Which occupied and virtual blocks of T1 and T2 matter: 7 electrons in 8 orbitals of CH₂=CH···H···AlH₂ with H1 2.37 Å from C2 and 1.56 Å from Al

The reacting complex CH₂=CH···H···AlH₂, with H1 2.37 Å from C2 and 1.56 Å from Al, in a straight line. Bond lengths in Å: C2–C3 1.32; Al–H8 1.55. We keep 7 electrons in 8 localized ROHF/def2-SVP orbitals of the doublet, and freeze the other 24. Filled in the mean field: 1 = σ(H1–Al), 2 = σ(Al–H8), 3 = π(C2–C3). Half filled: 4 = sp(C2). Empty: 5 = p(Al), 6 = π*(C2–C3), 7 = σ*(Al–H8), 8 = σ*(H1–Al).

H = Σ h_pq E_pq + ½ Σ (pq|rs)(E_pq E_rs − δ_qr E_ps), where E_pq = a_p†a_q + b_p†b_q, and a and b annihilate up and down electrons. Our bounds are for this finite model, defined by these rounded integrals, with h_pq = h_qp, (pq|rs) = (qp|rs) = (rs|pq) and all others zero. Repulsion integrals under 6 were replaced by their mean field. All energies are in millihartree.
h11 = −2071, h22 = −1820, h33 = −1763, h44 = −1918, h55 = −1386, h66 = −1505, h77 = −1255, h88 = −1405, h12 = −46, h14 = −25, h17 = −34, h18 = −137, h24 = −2, h27 = 31, h28 = 65, h35 = 6, h36 = −166, h47 = 9, h48 = 18, h56 = −5, h78 = 108
(11|11) = 552, (11|22) = 228, (11|33) = 172, (11|44) = 239, (11|55) = 276, (11|66) = 176, (11|77) = 256, (11|88) = 453, (22|22) = 557, (22|33) = 101, (22|44) = 123, (22|55) = 277, (22|66) = 102, (22|77) = 449, (22|88) = 255, (33|33) = 451, (33|44) = 394, (33|55) = 117, (33|66) = 463, (33|77) = 111, (33|88) = 151, (44|44) = 589, (44|55) = 143, (44|66) = 432, (44|77) = 136, (44|88) = 204, (55|55) = 312, (55|66) = 118, (55|77) = 280, (55|88) = 279, (66|66) = 503, (66|77) = 112, (66|88) = 154, (77|77) = 406, (77|88) = 269, (88|88) = 413
(14|14) = 12, (15|15) = 18, (17|17) = 13, (18|18) = 105, (25|25) = 19, (27|27) = 103, (28|28) = 14, (34|34) = 18, (36|36) = 135, (46|46) = 27, (57|57) = 23, (58|58) = 23, (78|78) = 20
(11|14) = −37, (11|17) = −12, (11|18) = 110, (11|27) = 28, (11|28) = −31, (11|36) = 25, (11|78) = −23, (22|14) = −17, (22|17) = 30, (22|18) = −27, (22|24) = 11, (22|27) = −107, (22|28) = 13, (22|36) = 10, (22|47) = −11, (22|48) = 13, (22|78) = −28, (33|14) = 26, (33|18) = 21, (33|27) = 6, (33|28) = −6, (33|35) = −6, (33|47) = 6, (33|48) = −22, (44|14) = 44, (44|17) = −6, (44|18) = 40, (44|24) = −9, (44|27) = 8, (44|28) = −11, (44|36) = 107, (44|47) = 10, (44|48) = −34, (44|78) = −9, (55|12) = 7, (55|14) = −20, (55|17) = 7, (55|18) = −23, (55|27) = 24, (55|28) = −8, (55|36) = 11, (55|48) = 13, (55|78) = −7, (66|14) = 29, (66|18) = 22, (66|24) = −6, (66|27) = 6, (66|28) = −7, (66|35) = −6, (66|47) = 7, (66|48) = −25, (77|14) = −19, (77|17) = 19, (77|18) = −23, (77|24) = 7, (77|27) = −77, (77|28) = 6, (77|36) = 10, (77|47) = −8, (77|48) = 13, (77|78) = −18, (88|14) = −29, (88|17) = −6, (88|18) = 84, (88|27) = 23, (88|28) = −21, (88|36) = 20, (88|78) = −16
(12|18) = −8, (12|27) = 8, (14|36) = 9, (15|25) = 9, (15|57) = 9, (15|58) = −18, (17|18) = −11, (17|78) = −11, (18|36) = 6, (18|48) = −11, (25|57) = 18, (25|58) = −10, (27|28) = −13, (27|78) = 8, (28|78) = 10, (34|46) = 20, (36|48) = −8, (57|58) = −10

We want the energy E of the lowest doublet to within 0.4, using only some blocks of the three-index conditions. A block takes each factor from one class of the mean field's orbitals: occupied (o), {1,2,3}; singly occupied (s), {4}; virtual (v), {5,6,7,8}. The variational 2-RDM (two-electron reduced density matrix) lower bound, or bootstrap, is a semidefinite program. Its unknowns are the one- and two-body moments (expectation values), and it minimizes ⟨H⟩ under conditions that the true state meets. The moments that it finds, the minimizer, need not be those of any state. They can be taken real, and averaged over spin rotations and the changes of orbitals' signs that leave H unchanged. For an open shell, averaging over rotations makes the program smaller but the bound weaker. We start with the sum rules ⟨N⟩ = 7, ⟨E_pq N⟩ = 7⟨E_pq⟩ and ⟨S²⟩ = ¾, and with ⟨O†O⟩ ≥ 0 for every O that removes two electrons (the P condition), adds two (Q) or moves one (G). At each step we try further conditions, shortlist them, and from that list keep the cheapest that meets the target, or else the cheapest that gains at least nine tenths as much as the best. A new block can be a matrix of its own, or share one with other blocks, which adds the entries between them. If it joins the last matrix that we kept, we count only the rise in cost.

For orbital 1, say, α1 = a1†a1, β1 = b1†b1, α1′ = 1 − α1, n1 = E11, m1 = 2 − n1, q1 = n1 − 1, S1 is its spin, and z1, s1 and d1 project on zero, single and double occupation. A configuration lists the number of electrons in each orbital. The upper bound comes from a truncated configuration-interaction (CI) trial state, here CI with at most three singly occupied orbitals, at −8231.358. Its main configurations, with their weights rounded down, are 22210000 93.0%, 22010200 3.7%, 22110100 1.2%, 02210002 0.81%, 20210020 0.77%, 11212000 0.04%. We build several such states with the help of full CI, which is affordable here, and pick one with a small error. Full CI also guides the search, by showing how much is left to gain. Numbers are computed in floating point unless they are called proved. Proved bounds are rounded outwards. Unproved energies and gains can be off by 1 in their last digit, as we round them so that they add up. Working uses the printed numbers, an expectation value given without working uses the unrounded moments, and a 0 may be a small number rounded.

Step 1. P, Q and G give −8236.187, which leaves a gap of 4.829. We show a few of the moments, rounded, in units of 10⁻⁴. We mostly pick ones that differ a lot from the trial state's, or that a test below depends on.
moment | meaning | trial state | minimizer
m2m3 | holes in σ(Al–H8) times holes in π(C2–C3) | 17 | 272
m2n6 | holes in σ(Al–H8) times electrons in π*(C2–C3) | 17 | 273
m3n6 | holes in π(C2–C3) times electrons in π*(C2–C3) | 1661 | 1906
S3·S4 | spin correlation of π(C2–C3) and sp(C2) | −63 | 40
S4·S6 | spin correlation of sp(C2) and π*(C2–C3) | −63 | 36
E63² | a pair from π(C2–C3) to π*(C2–C3) | −3813 | −4054
E81² | a pair from σ(H1–Al) to σ*(H1–Al) | −1856 | −1954
Against the trial state, the minimizer changes the terms of H that move no electrons by +6.58. Among the others, it saves most on moving a pair from π(C2–C3) to π*(C2–C3) (−3.26), then a pair from σ(H1–Al) to σ*(H1–Al) (−1.02), then an electron from π(C2–C3) to π*(C2–C3) (−1.00).

To find the numbered tests, we scan thousands of simple three-index inequalities at the minimizer, and pick a few that it breaks, favouring short ones with a large estimated gain.

Erdahl's T2 condition is ⟨O†O + OO†⟩ ≥ 0 for any sum O of products of a creator followed by two annihilators. The three-body terms cancel.
(1) This tests the amplitude for moving an electron from π(C2–C3) to π*(C2–C3) with the T2 operators u = a4†a3a6, v = b4†a3b3 and w = b4†a6b6, writing (u,v) for ⟨u†v + vu†⟩.
(u,u) = ⟨α3α4′α6 + α3′α4α6′⟩ = ⟨¼ m3 + ¼ n6 + ¼ m3q4 − ¼ m3n6 − ¼ q4n6 − ⅓ S3·S4 + ⅓ S3·S6 − ⅓ S4·S6⟩ = ¼(987) + ¼(961) + ¼(−42) − ¼(1906) − ¼(−53) − ⅓(40) + ⅓(4) − ⅓(36) = −10.75, which is already impossible
(v,v) = ⟨α3β3β4′ + α3′β3′β4⟩ = ⟨½ − ½ m3 − ½ q4 + z3 + ½ m3q4⟩ = 5000 − ½(987) − ½(−3) + 477 + ½(−42) = 4964
(w,w) = ⟨β4′α6β6 + β4α6′β6′⟩ = ⟨½ + ½ q4 − ½ n6 + d6 − ½ q4n6⟩ = 5000 + ½(−3) − ½(961) + 459 − ½(−53) = 5003.5
(u,v) = ⟨a6†b4†b3a4⟩ = ⟨⅙ E63 + ⅙ E63q4 + ⅓ E43E64⟩ = ⅙(−7) + ⅙(−16) + ⅓(−1775) = −595.5
(u,w) = ⟨−a4†b6†b4a3⟩ = ⟨−⅙ E63 − ⅙ E63q4 − ⅓ E43E64⟩ = −⅙(−7) − ⅙(−16) − ⅓(−1775) = 595.5
(v,w) = ⟨a6†b6†b3a3⟩ = ⟨½ E63²⟩ = ½(−4054) = −2027
For O = 11u + v − w, (O,O) = 121(−10.75) + 4964 + 5003.5 + 22(−595.5) − 22(595.5) − 2(−2027) ≈ −13481, which is impossible. The trial state gives 281.

T1 is like T2, but for products of three annihilators.
(2) This tests the amplitude for moving an electron from π(C2–C3) to π*(C2–C3) with the T1 operators u = a3b4a6, v = a3b3a4 and w = a4a6b6.
(u,u) = ⟨α3β4α6 + α3′β4′α6′⟩ = ⟨¼ m3 + ¼ n6 − ¼ m3q4 − ¼ m3n6 + ¼ q4n6 − ⅓ S3·S4 + ⅓ S3·S6 − ⅓ S4·S6⟩ = ¼(987) + ¼(961) − ¼(−42) − ¼(1906) + ¼(−53) − ⅓(40) + ⅓(4) − ⅓(36) = −16.25, which is already impossible
(v,v) = ⟨α3β3α4 + α3′β3′α4′⟩ = ⟨½ − ½ m3 + ½ q4 + z3 − ½ m3q4⟩ = 5000 − ½(987) + ½(−3) + 477 − ½(−42) = 5003
(w,w) = ⟨α4α6β6 + α4′α6′β6′⟩ = ⟨½ − ½ q4 − ½ n6 + d6 + ½ q4n6⟩ = 5000 − ½(−3) − ½(961) + 459 + ½(−53) = 4953.5
(u,v) = ⟨a6†b4†b3a4⟩ = ⟨⅙ E63 + ⅙ E63q4 + ⅓ E43E64⟩ = ⅙(−7) + ⅙(−16) + ⅓(−1775) = −595.5
(u,w) = ⟨−a4†b6†b4a3⟩ = ⟨−⅙ E63 − ⅙ E63q4 − ⅓ E43E64⟩ = −⅙(−7) − ⅙(−16) − ⅓(−1775) = 595.5
(v,w) = ⟨a6†b6†b3a3⟩ = ⟨½ E63²⟩ = ½(−4054) = −2027
For O = 11u + v − w, (O,O) = 121(−16.25) + 5003 + 4953.5 + 22(−595.5) − 22(595.5) − 2(−2027) ≈ −14158, which is impossible. The trial state gives 281.

A condition's cost is its number of Lagrange multipliers: one for an equation or inequality, and r(r + 1)/2 for each spin block with r rows, which makes 6304 for P, Q and G. Its least eigenvalue is that of its matrix at the current minimizer, in the moments' units, with a row for each distinct product of operators. Its gain is the rise in the bound when we add it and solve again.
condition | cost | least eigenvalue | gain
T1 on ooo | 37 | 9409 | 0.000
T1 on oos | 51 | 4676 | 0.000
T1 on oov | 744 | −15 | 0.136
T1 on oss | 6 | 12 | 0.000
T1 on osv | 378 | −44 | 0.095
T1 on ovv | 1347 | −13 | 0.199
T1 on ssv | 10 | −4.1 | 0.000
T1 on svv | 157 | 4672 | 0.000
T1 on vvv | 220 | 9414 | 0.000
T2 on o†oo | 423 | −10 | 0.037
T2 on o†os | 216 | −37 | 0.041
T2 on o†ov | 3294 | −19 | 0.359
T2 on o†ss | 6 | 1.4 | 0.000
T2 on o†sv | 378 | 4659 | 0.000
T2 on o†vv | 1347 | 9398 | 0.000
T2 on s†oo | 51 | 4664 | 0.000
T2 on s†os | 27 | 4926 | 0.000
T2 on s†ov | 378 | −40 | 0.062
T2 on s†ss | 1 | 4999 | 0.000
T2 on s†sv | 46 | 4930 | 0.000
T2 on s†vv | 157 | 4693 | 0.000
T2 on v†oo | 744 | 9401 | 0.000
T2 on v†os | 378 | 4677 | 0.000
T2 on v†ov | 5832 | −16 | 0.104
T2 on v†ss | 10 | 11 | 0.000
T2 on v†sv | 664 | −40 | 0.043
T2 on v†vv | 2380 | −8.5 | 0.084
We keep T2 on o†ov, and the gap falls to 4.470.

Step 2.
moment | meaning | trial state | minimizer
d6 | π*(C2–C3) doubly occupied | 383 | 461
m3n6 | holes in π(C2–C3) times electrons in π*(C2–C3) | 1661 | 1905
S3·S4 | spin correlation of π(C2–C3) and sp(C2) | −63 | 33
S4·S6 | spin correlation of sp(C2) and π*(C2–C3) | −63 | 32
E63² | a pair from π(C2–C3) to π*(C2–C3) | −3813 | −4053

(3) This tests the amplitude for moving an electron from π(C2–C3) to π*(C2–C3) with the T1 operators u = a3b4a6, v = a1a3b6 and w = a3b3a4.
(u,u) = ⟨α3β4α6 + α3′β4′α6′⟩ = ⟨¼ m3 + ¼ n6 − ¼ m3q4 − ¼ m3n6 + ¼ q4n6 − ⅓ S3·S4 + ⅓ S3·S6 − ⅓ S4·S6⟩ = −13, which is already impossible
(v,v) = ⟨α1α3β6 + α1′α3′β6′⟩ = ⟨½ n6 + ¼ m1m3 − ¼ m1n6 − ¼ m3n6 + ⅓ S1·S3 − ⅓ S1·S6 − ⅓ S3·S6⟩ = 6
(w,w) = ⟨α3β3α4 + α3′β3′α4′⟩ = ⟨½ − ½ m3 + ½ q4 + z3 − ½ m3q4⟩ = 5016
(u,v) = ⟨a6†b4†b6a1⟩ = ⟨⅙ E41n6 + ⅓ E61E46⟩ = −17
(u,w) = ⟨a6†b4†b3a4⟩ = ⟨⅙ E63 + ⅙ E63q4 + ⅓ E43E64⟩ = −600
(v,w) = ⟨a1†b6†b3a4⟩ = ⟨⅙ E13E64 + ⅓ E63E14⟩ = 44
For O = 7u + v + w, (O,O) = 49(−13) + 6 + 5016 + 14(−17) + 14(−600) + 2(44) = −4165, which is impossible. The trial state gives 1545.

(4) This tests the amplitude for moving an electron from π(C2–C3) to π*(C2–C3) with the T2 operators u = b6†b4a6, v = a3†a4a6 and w = b6†b3a4.
(u,u) = ⟨β4α6β6′ + β4′α6′β6⟩ = ⟨½ n6 − d6 − ⅔ S4·S6⟩ = −1, which is already impossible
(v,v) = ⟨α3′α4α6 + α3α4′α6′⟩ = ⟨½ − ¼ m3 − ½ q4 − ¼ n6 + ¼ m3q4 + ¼ m3n6 + ¼ q4n6 − ⅓ S3·S4 − ⅓ S3·S6 + ⅓ S4·S6⟩ = 4958
(w,w) = ⟨β3α4β6′ + β3′α4′β6⟩ = ⟨½ − ¼ m3 + ½ q4 − ¼ n6 − ¼ m3q4 + ¼ m3n6 − ¼ q4n6 − ⅓ S3·S4 − ⅓ S3·S6 + ⅓ S4·S6⟩ = 5020
(u,v) = ⟨a4†b6†b4a3⟩ = ⟨⅙ E63 + ⅙ E63q4 + ⅓ E43E64⟩ = −600
(u,w) = ⟨a6†b4†b3a4⟩ = ⟨⅙ E63 + ⅙ E63q4 + ⅓ E43E64⟩ = −600
(v,w) = ⟨−a6†b6†b3a3⟩ = ⟨−½ E63²⟩ = 2027
For O = 10u + v + w, (O,O) = 100(−1) + 4958 + 5020 + 20(−600) + 20(−600) + 2(2027) = −10068, which is impossible. The trial state gives 2899.

From here on we list a block on its own only if its least eigenvalue is negative, and among the six lowest for single blocks. We try only a few shared matrices: up to five that add a block to the last matrix that we kept and, from step 3, up to two that pair new blocks of the other type, T1 or T2. Where there are more to choose from, we compare their least eigenvalues, and favour low ones. We solve with 31 conditions, and list 11.
condition | cost | least eigenvalue | gain
T1 on osv | 378 | −35 | 0.072
T1 on ssv | 10 | −16 | 0.014
T2 on o†os | 216 | −31 | 0.018
T2 on o†ss | 6 | −11 | 0.006
T2 on s†ov | 378 | −31 | 0.042
T2 on v†sv | 664 | −47 | 0.042
T2 on o†ov and o†os in one matrix | 1836 | −45 | 0.074
T2 on o†ov and s†os in one matrix | 567 | −56 | 0.143
T2 on o†ov and s†ov in one matrix | 2538 | −49 | 0.131
T2 on o†ov and v†ov in one matrix | 14472 | −23 | 0.347
T2 on o†ov and v†sv in one matrix | 3544 | −49 | 0.072
We keep T2 on o†ov and v†ov in one matrix, and the gap falls to 4.123.

Step 3.
moment | meaning | trial state | minimizer
m3n6 | holes in π(C2–C3) times electrons in π*(C2–C3) | 1661 | 1897
S3·S4 | spin correlation of π(C2–C3) and sp(C2) | −63 | 36
S4·S6 | spin correlation of sp(C2) and π*(C2–C3) | −63 | 36
E63² | a pair from π(C2–C3) to π*(C2–C3) | −3813 | −4047
E41E63 | electrons from σ(H1–Al) to sp(C2) and from π(C2–C3) to π*(C2–C3) | −150 | −694

(5) This tests the amplitude for moving an electron from π(C2–C3) to π*(C2–C3) with the T2 operators u = a4†a3a6, v = b1†a3b6 and w = b4†a6b6.
(u,u) = ⟨α3α4′α6 + α3′α4α6′⟩ = ⟨¼ m3 + ¼ n6 + ¼ m3q4 − ¼ m3n6 − ¼ q4n6 − ⅓ S3·S4 + ⅓ S3·S6 − ⅓ S4·S6⟩ = −11, which is already impossible
(v,v) = ⟨β1′α3β6 + β1α3′β6′⟩ = ⟨½ m3 − ¼ m1m3 + ¼ m1n6 − ¼ m3n6 + ⅓ S1·S3 − ⅓ S1·S6 − ⅓ S3·S6⟩ = 10
(w,w) = ⟨β4′α6β6 + β4α6′β6′⟩ = ⟨½ + ½ q4 − ½ n6 + d6 − ½ q4n6⟩ = 5007
(u,v) = ⟨a4†b6†b1a6⟩ = ⟨⅙ E41n6 + ⅓ E61E46⟩ = −18
(u,w) = ⟨−a4†b6†b4a3⟩ = ⟨−⅙ E63 − ⅙ E63q4 − ⅓ E43E64⟩ = 594
(v,w) = ⟨−a6†b1†b4a3⟩ = ⟨−⅙ E13E64 − ⅓ E63E14⟩ = −44
For O = 7u + v − w, (O,O) = 49(−11) + 10 + 5007 + 14(−18) − 14(594) − 2(−44) = −4002, which is impossible. The trial state gives 1545.

(6) This tests the amplitude for moving an electron from π(C2–C3) to π*(C2–C3) with the T2 operators u = E46a3, v = E43a3 and w = E46a6.
(u,u) = ⟨½ m3 + ½ n6 + ½ m3q4 − ½ m3n6 − ½ q4n6 − 2 S4·S6⟩ = −50, which is already impossible
(v,v) = ⟨½ − ½ m3 − ½ q4 + z3 + ½ m3q4⟩ = 4962
(w,w) = ⟨½ + ½ q4 − ½ n6 + d6 − ½ q4n6⟩ = 5007
(u,v) = ⟨½ E63 − ½ E63m3 + ½ E43E64⟩ = −891
(u,w) = ⟨−½ E63 + ½ E63n6 − ½ E63q4 − ½ E43E64⟩ = 899
(v,w) = ⟨½ E63²⟩ = −2024
For O = 6u + v − w, (O,O) = 36(−50) + 4962 + 5007 + 12(−891) − 12(899) − 2(−2024) = −9263, which is impossible. The trial state gives 1239.

We solve with 32 conditions, and list 13.
condition | cost | least eigenvalue | gain
T1 on osv | 378 | −40 | 0.078
T1 on ssv | 10 | −11 | 0.008
T2 on o†os | 216 | −34 | 0.019
T2 on o†ss | 6 | −7.0 | 0.002
T2 on s†ov | 378 | −36 | 0.049
T2 on v†sv | 664 | −44 | 0.044
T2 on o†ov, v†ov and o†os in one matrix | 3996 | −51 | 0.092
T2 on o†ov, v†ov and s†os in one matrix | 1287 | −53 | 0.148
T2 on o†ov, v†ov and s†ov in one matrix | 5418 | −62 | 0.323
T2 on o†ov, v†ov and s†sv in one matrix | 1726 | −46 | 0.242
T2 on o†ov, v†ov and v†sv in one matrix | 7384 | −53 | 0.127
T1 on osv and svv in one matrix | 991 | −144 | 1.017
T1 on oos and osv in one matrix | 681 | −143 | 0.987
We keep T1 on oos and osv in one matrix, and the gap falls to 3.136.

Step 4.
moment | meaning | trial state | minimizer
m2m3 | holes in σ(Al–H8) times holes in π(C2–C3) | 17 | 287
m2n6 | holes in σ(Al–H8) times electrons in π*(C2–C3) | 17 | 280
q4n6 | excess electrons in sp(C2) times electrons in π*(C2–C3) | 1 | −103
E63 | an electron from π(C2–C3) to π*(C2–C3) | 0 | −24
E42n6 | an electron from σ(Al–H8) to sp(C2), times electrons in π*(C2–C3) | 8 | 416
Against the trial state, the minimizer changes the terms of H that move no electrons by +4.53. Among the others, it saves most on moving an electron from π(C2–C3) to π*(C2–C3) (−1.98), then a pair from σ(Al–H8) to σ*(Al–H8) (−0.68), then a pair from π(C2–C3) to π*(C2–C3) (−0.66).

(7) This tests the amplitude for moving an electron from σ(Al–H8) to sp(C2) with the T1 operators u = a4b4a6, v = a2b4a6 and w = b2a4a6.
(u,u) = ⟨α4β4α6 + α4′β4′α6′⟩ = ⟨½ − ½ q4 − ½ s4 + ½ q4n6⟩ = −47, which is already impossible
(v,v) = ⟨α2β4α6 + α2′β4′α6′⟩ = ⟨¼ m2 + ¼ n6 − ¼ m2q4 − ¼ m2n6 + ¼ q4n6 − ⅓ S2·S4 + ⅓ S2·S6 − ⅓ S4·S6⟩ = 240
(w,w) = ⟨β2α4α6 + β2′α4′α6′⟩ = ⟨¼ m2 + ¼ n6 − ¼ m2q4 − ¼ m2n6 + ¼ q4n6 − ⅓ S2·S4 − ⅓ S2·S6 + ⅓ S4·S6⟩ = 187
(u,v) = ⟨−a4†a2 + a4†a2β4 + a4†a2α6⟩ = ⟨−½ E42 + ½ E42n4 + ⅙ E42n6 − ⅙ E62E46⟩ = 82
(u,w) = ⟨b4†b2 − b4†b2α4 − b4†b2α6⟩ = ⟨½ E42 − ½ E42n4 − ⅓ E42n6 − ⅙ E62E46⟩ = −110
(v,w) = ⟨−a2†b4†b2a4⟩ = ⟨⅔ S2·S4⟩ = −13
For O = 4u − v + w, (O,O) = 16(−47) + 240 + 187 − 8(82) + 8(−110) − 2(−13) = −1835, which is impossible. The trial state gives 534.

We solve with 30 conditions, and list 13.
condition | cost | least eigenvalue | gain
T1 on oov | 744 | −16 | 0.028
T1 on ssv | 10 | −47 | 0.086
T2 on o†oo | 423 | −5.9 | 0.002
T2 on o†os | 216 | −7.3 | 0.017
T2 on o†ss | 6 | −46 | 0.089
T2 on s†ov | 378 | −3.8 | 0.004
T1 on oos, osv and oov in one matrix | 2112 | −51 | 0.238
T1 on oos, osv and oss in one matrix | 105 | −7.5 | 0.006
T1 on oos, osv and ovv in one matrix | 3201 | −7.6 | 0.072
T1 on oos, osv and ssv in one matrix | 142 | −123 | 0.368
T1 on oos, osv and svv in one matrix | 775 | −63 | 0.991
T2 on o†os and o†ss in one matrix | 276 | −109 | 0.338
T2 on o†ss and v†os in one matrix | 456 | −53 | 0.103
The last addition has raised the gain of T1 on ssv from 0.008 to 0.086. We keep T1 on oos, osv and svv in one matrix, and the gap falls to 2.145.

Step 5.
moment | meaning | trial state | minimizer
n6 | electrons in π*(C2–C3) | 894 | 895
m2m3 | holes in σ(Al–H8) times holes in π(C2–C3) | 17 | 301
m2n6 | holes in σ(Al–H8) times electrons in π*(C2–C3) | 17 | 267
m3n6 | holes in π(C2–C3) times electrons in π*(C2–C3) | 1661 | 1699
E72² | a pair from σ(Al–H8) to σ*(Al–H8) | −1812 | −1881

(8) This tests a diagonal element of T1 on π(C2–C3) and π*(C2–C3), with u = a3b3a6.
(u,u) = ⟨α3β3α6 + α3′β3′α6′⟩ = ⟨½ n6 + z3 − ½ m3n6⟩ = ½(895) + 391 − ½(1699) = −11, which is impossible. The trial state gives 0.

We solve with 29 conditions, and list 13.
condition | cost | least eigenvalue | gain
T1 on oov | 744 | −11 | 0.128
T1 on ovv | 1347 | −4.3 | 0.031
T1 on ssv | 10 | −36 | 0.099
T2 on o†os | 216 | −11 | 0.036
T2 on o†ss | 6 | −39 | 0.088
T2 on s†ov | 378 | −4.0 | 0.028
T1 on oos, osv, svv and oov in one matrix | 2760 | −47 | 0.351
T1 on oos, osv, svv and oss in one matrix | 153 | −9.7 | 0.006
T1 on oos, osv, svv and ovv in one matrix | 4077 | −27 | 0.091
T1 on oos, osv, svv and ssv in one matrix | 206 | −109 | 0.371
T1 on oos, osv, svv and vvv in one matrix | 1284 | −0.18 | 0.000
T2 on o†os and o†ss in one matrix | 276 | −104 | 0.353
T2 on o†ss and v†sv in one matrix | 766 | −47 | 0.229
The last addition has raised the gain of T1 on oov from 0.028 to 0.128. We keep T1 on oos, osv, svv and ssv in one matrix, and the gap falls to 1.774.

Step 6.
moment | meaning | trial state | minimizer
q4 | excess electrons in sp(C2) | −1 | 1
m1m3 | holes in σ(H1–Al) times holes in π(C2–C3) | 19 | 302
m1n6 | holes in σ(H1–Al) times electrons in π*(C2–C3) | 19 | 268
m3q4 | holes in π(C2–C3) times excess electrons in sp(C2) | 1 | 53
E81² | a pair from σ(H1–Al) to σ*(H1–Al) | −1856 | −1917

(9) This tests a diagonal element of T1 on π(C2–C3) and sp(C2), with u = a3a4b4.
(u,u) = ⟨α3α4β4 + α3′α4′β4′⟩ = ⟨½ + ½ q4 − ½ s4 − ½ m3q4⟩ = 5000 + ½(1) − ½(9993) − ½(53) = −22.5, which is impossible. The trial state gives 1.2.

We solve with 28 conditions, and list 13.
condition | cost | least eigenvalue | gain
T1 on oov | 744 | −6.9 | 0.075
T1 on oss | 6 | −23 | 0.059
T1 on ovv | 1347 | −4.4 | 0.046
T2 on v†ss | 10 | −23 | 0.060
T2 on v†sv | 664 | −4.4 | 0.007
T2 on v†vv | 2380 | −2.8 | 0.001
T1 on oos, osv, svv, ssv and ooo in one matrix | 482 | −0.93 | 0.009
T1 on oos, osv, svv, ssv and oov in one matrix | 2904 | −16 | 0.154
T1 on oos, osv, svv, ssv and oss in one matrix | 165 | −88 | 0.252
T1 on oos, osv, svv, ssv and ovv in one matrix | 4269 | −49 | 0.257
T1 on oos, osv, svv, ssv and vvv in one matrix | 1364 | −0.55 | 0.002
T2 on v†ss and v†sv in one matrix | 802 | −76 | 0.191
T2 on v†sv and v†vv in one matrix | 5476 | −35 | 0.116
We keep T1 on oos, osv, svv, ssv and oss in one matrix, and the gap falls to 1.522.

Step 7.
moment | meaning | trial state | minimizer
n6 | electrons in π*(C2–C3) | 894 | 883
m1m3 | holes in σ(H1–Al) times holes in π(C2–C3) | 19 | 253
m1n6 | holes in σ(H1–Al) times electrons in π*(C2–C3) | 19 | 231
E81² | a pair from σ(H1–Al) to σ*(H1–Al) | −1856 | −1908
E34E64 | electrons from sp(C2) to π(C2–C3) and from sp(C2) to π*(C2–C3) | 0 | −6
Against the trial state, the minimizer changes the terms of H that move no electrons by +2.84. Among the others, it saves most on moving a pair from σ(H1–Al) to σ*(H1–Al) (−0.54), then two electrons from σ(H1–Al) and σ(Al–H8) to p(Al) (−0.50), then a pair from σ(Al–H8) to σ*(Al–H8) (−0.44).

(10) This tests the amplitude for moving two electrons from sp(C2) to π(C2–C3) and π*(C2–C3) with the T1 operators u = a3b3a6 and v = a3a4b4.
(u,u) = ⟨α3β3α6 + α3′β3′α6′⟩ = ⟨½ n6 + z3 − ½ m3n6⟩ = ½(883) + 384 − ½(1663) = −6, which is already impossible
(v,v) = ⟨α3α4β4 + α3′α4′β4′⟩ = ⟨½ + ½ q4 − ½ s4 − ½ m3q4⟩ = 5000 + ½(4) − ½(9986) − ½(8) = 5
(u,v) = ⟨−a6†b3†b4a4⟩ = ⟨−½ E34E64⟩ = −½(−6) = 3
For O = 3u − v, (O,O) = 9(−6) + 5 − 6(3) = −67, which is impossible. The trial state gives 1.2.

We solve with 26 conditions, and list 11.
condition | cost | least eigenvalue | gain
T1 on oov | 744 | −6.5 | 0.067
T1 on ovv | 1347 | −3.5 | 0.033
T2 on s†ov | 378 | −0.49 | 0.000
T2 on v†sv | 664 | −6.0 | 0.010
T2 on v†vv | 2380 | −11 | 0.003
T1 on oos, osv, svv, ssv, oss and ooo in one matrix | 506 | −0.31 | 0.004
T1 on oos, osv, svv, ssv, oss and oov in one matrix | 3012 | −18 | 0.163
T1 on oos, osv, svv, ssv, oss and ovv in one matrix | 4413 | −9.4 | 0.150
T1 on oos, osv, svv, ssv, oss and vvv in one matrix | 1424 | −0.11 | 0.001
T2 on v†oo and v†vv in one matrix | 5716 | −14 | 0.144
T2 on v†sv and v†vv in one matrix | 5476 | −12 | 0.019
We keep T1 on oos, osv, svv, ssv, oss and oov in one matrix, and the gap falls to 1.359.

We stop here, at our limit of seven steps.

T2′ extends T2 by letting each of its two squares add its own single annihilators, on any of the same orbitals, to O.
These seven additions cost 22605, and fall short of the target. Leaving out each matrix in turn would lose 0.555 and 2.764. For comparison, P, Q and G would leave 0.871 with all of T1 at a cost of 15792, or 0.158 with all of T2′ at a cost of 164856.

For the member of the multiplet with Sz = S, which S₊ annihilates, instead of the average over rotations, P, Q and G alone would cost 18200 and leave an energy gap of 1.936.

For the conditions that we kept, the Lagrange multipliers write H as a constant plus terms with nonnegative expectation values (a sum-of-squares certificate, too long to print). Rounding them and the trial state, checking in exact arithmetic and rounding the result outwards proves −8232.717 ≤ E ≤ −8231.357.
Evaluating the certificate in the trial state shows where the remaining gap is, rounded so as to add up: 0.145 in P, 0.086 in Q, 0.539 in G, 0.344 in T2 on o†ov and v†ov in one matrix and 0.245 in T1 on oos, osv, svv, ssv, oss and oov in one matrix. Full CI gives −8231.465, so 0.107 of the gap is the trial state's own error.